Casimir inequalities for a spin-(½, 1, ½) Heisenberg strip with three sites, one triangle and one pentagon per cell

Each cell n ∈ ℤ has spins aₙ, bₙ and cₙ of lengths ½, 1 and ½ (ħ = 1), and

H = Σₙ [4 (aₙ·bₙ + bₙ·aₙ₊₁) + 3 (aₙ·cₙ + cₙ·aₙ₊₂ + bₙ·bₙ₊₁)].

Bound the ground-state energy per cell, e, in exact rationals by adding angular momenta.

Bounds and percentage ranges are rounded outwards (lower ends down, upper ends up), but a fraction's decimal after ≈ is rounded to the nearest. The gap and percentages come from the printed bounds.

Averaged over n, let x = ⟨aₙ·bₙ + bₙ·aₙ₊₁⟩/2, y = ⟨aₙ·cₙ + cₙ·aₙ₊₂⟩/2 and z = ⟨bₙ·bₙ₊₁⟩, so that e = 8x + 6y + 3z. A block here is two groups of spins, with one coupling inside each and one between them. The pairs in a group of total length A add up to [A(A + 1) − Σs(s + 1)]/2, and groups of lengths A ≥ B have a scalar product in [−B(A + 1), AB]. A block's lowest level, averaged over its images under the lattice's symmetries, is a linear inequality on the means, and a linear program combines these.

Single bonds give x ≥ −1, y ≥ −3/4 and z ≥ −2, so e ≥ −8 − 9/2 − 6 = −37/2 = −18.5.

Blocks of three spins:
- (b₁ + a₂ + b₂)² ≥ 3/4 (spin ½ or more) puts its three pairs' sum at or above (3/4 − 2×2 − 3/4)/2, so 2x + z ≥ −2 (the last optimum had −4).
- With b₁ + b₂ of length 0, 1 or 2, 4 a₂·(b₁ + b₂) + b₁·b₂ is at least 0 − 2 = −2, −4 − 1 = −5 or −6 + 1 = −5, so 8x + z ≥ −5 (was −10).
- c₁·(a₁ + a₃) ≥ −½×(1 + 1), so y ≥ −1/2 (was −3/4).
Then e = (8/3)(2x + z) + (1/3)(8x + z) + 6y ≥ −16/3 − 5/3 − 3 = −10. An optimal point is x = −1/2, y = −1/2, z = −1. Such blocks of four, five or six gain nothing in x, y and z alone.

Bring in the uncoupled p = ⟨bₙ·cₙ + cₙ·bₙ₊₁⟩/2, q = ⟨bₙ·cₙ₊₁ + cₙ·bₙ₊₂⟩/2 and r = ⟨cₙ·cₙ₊₂⟩, which must cancel in the end:
- With c₁ + b₂ + b₃ + c₃ of length 0, 1, 2 or 3, 4 a₃·(c₁ + b₂ + b₃ + c₃) + c₁·b₂ + c₁·b₃ + c₁·c₃ + b₂·b₃ + b₂·c₃ + b₃·c₃ is at least 0 − 11/4 = −11/4, −4 − 7/4 = −23/4, −6 + 1/4 = −23/4 or −8 + 13/4 = −19/4, so 8x + 8y + z + 2p + 2q + r ≥ −23/4.
- b₂·(b₁ + b₃) ≥ −1×(2 + 1), so z ≥ −3/2.
- With b₁ + b₂ of length 0, 1 or 2, −2 c₂·(b₁ + b₂) + b₁·b₂ is at least 0 − 2 = −2, −1 − 1 = −2 or −2 + 1 = −1, so z − 2p − 2q ≥ −2.
- c₁·c₃ ≤ ½×½, so r ≤ 1/4.
Then e = (3/4)(8x + 8y + z + 2p + 2q + r) + (2x + z) + (1/2)z + (3/4)(z − 2p − 2q) − (3/4)r ≥ −69/16 − 2 − 3/4 − 3/2 − 3/16 = −35/4 = −8.75. An optimal point is x = −1/4, y = −3/8, z = −3/2, p = 1/8, q = 1/8, r = 1/4.

All two-group blocks of up to six among nine consecutive spins (ordered a₁, b₁, c₁, a₂, …), with 16 unknowns, give e ≥ −443/52 ≈ −8.5192 from 7 inequalities, a separate certificate that is not printed. The uncoupled p, q and r were picked with hindsight, by trying subsets of the means in this program's certificate.

From above, take products of blocks in which two groups at full length are coupled to their least total spin. The projection theorem gives the moments, and a bond between blocks has their product. Periods of 1, 2 and 3 cells were searched.
- Single spins, repeated every two cells: point a₁, b₂, c₂ up and b₁, c₁, a₂ down. Then x = (−2×1/2 + 2×1/2)/4 = 0, y = −1/4 and z = −1, so e ≤ −9/2 = −4.5.
- Pairs, repeated every two cells: couple b₁ with a₁ to total spin ½, pointing up, so that ⟨a₁·b₁⟩ = −1, ⟨bᶻ₁⟩ = 2/3 and ⟨aᶻ₁⟩ = −1/6; likewise b₂ with a₂, pointing down; point c₁ up and c₂ down. Then x = (−2×1 + 2×1/9)/4 = −4/9, y = −1/12 and z = −4/9, so e ≤ −97/18 ≈ −5.3889.
- Up to five spins, repeated every two cells: couple b₁ + c₁ (spin 3/2) with a₁ to total spin 1, pointing up, so that ⟨a₁·b₁⟩ = −5/6, ⟨a₁·c₁⟩ = −5/12, ⟨bᶻ₁⟩ = 5/6, ⟨cᶻ₁⟩ = 5/12 and ⟨aᶻ₁⟩ = −1/4; likewise b₂ + c₂ with a₂, pointing down. Then x = (−2×5/6 + 2×5/24)/4 = −5/16, y = (−2×5/12 − 2×5/48)/4 = −25/96 and z = −25/36, so e ≤ −295/48 ≈ −6.1458.

Numerically, locally translation-invariant density matrices on 9 spins certify e ≥ −7.980 (0.4 s for the best cluster tried), and a matrix-product state of bond dimension 32 certifies e ≤ −7.465 (2 s). The gap between the rational bounds −443/52 (from all two-group blocks) and −295/48 is 2.37, about 32% of |e| ≈ 7.465. By the numerical bounds, the rational lower bound's own error is 22 to 45% of that gap.

The matrix-product state has x = −0.2250, y = −0.3811, z = −1.1262, p = 0.0748, q = 0.1355 and r = 0.1844 (uncertified). Its excess over −35/4, which includes its own error, is the sum of each inequality's slack times its multiplier:

inequality | slack | multiplier | product
8x + 8y + z + 2p + 2q + r ≥ −23/4 | 0.3800 | 3/4 | 0.2850
2x + z ≥ −2 | 0.4238 | 1 | 0.4238
z ≥ −3/2 | 0.3738 | 1/2 | 0.1869
z − 2p − 2q ≥ −2 | 0.4532 | 3/4 | 0.3399
r ≤ 1/4 | 0.0656 | 3/4 | 0.0492

These products, from the rounded means, add up to 1.2848.

With coupling J on the y and z bonds, e = 8x + 2Jy + Jz. Keep to coupled pairs. Other blocks then matter too:
- b₁·b₂ ≤ 1×1, so z ≤ 1.
- a₂·(b₁ + b₂ + c₂) ≥ −½×(5/2 + 1), so 2x + y ≥ −7/4.
- a₃·(c₁ + b₂ + b₃ + c₃) ≥ −½×(3 + 1), so x + y ≥ −1.

J | optimal x, y, z | e ≥
0 to 4/5 | −3/4, −1/4, 1 | −6 + (1/2)J
4/5 to 4 | −1/2, −1/2, −1 | −4 − 2J
4 to 16 | −1/4, −1/2, −3/2 | −2 − (5/2)J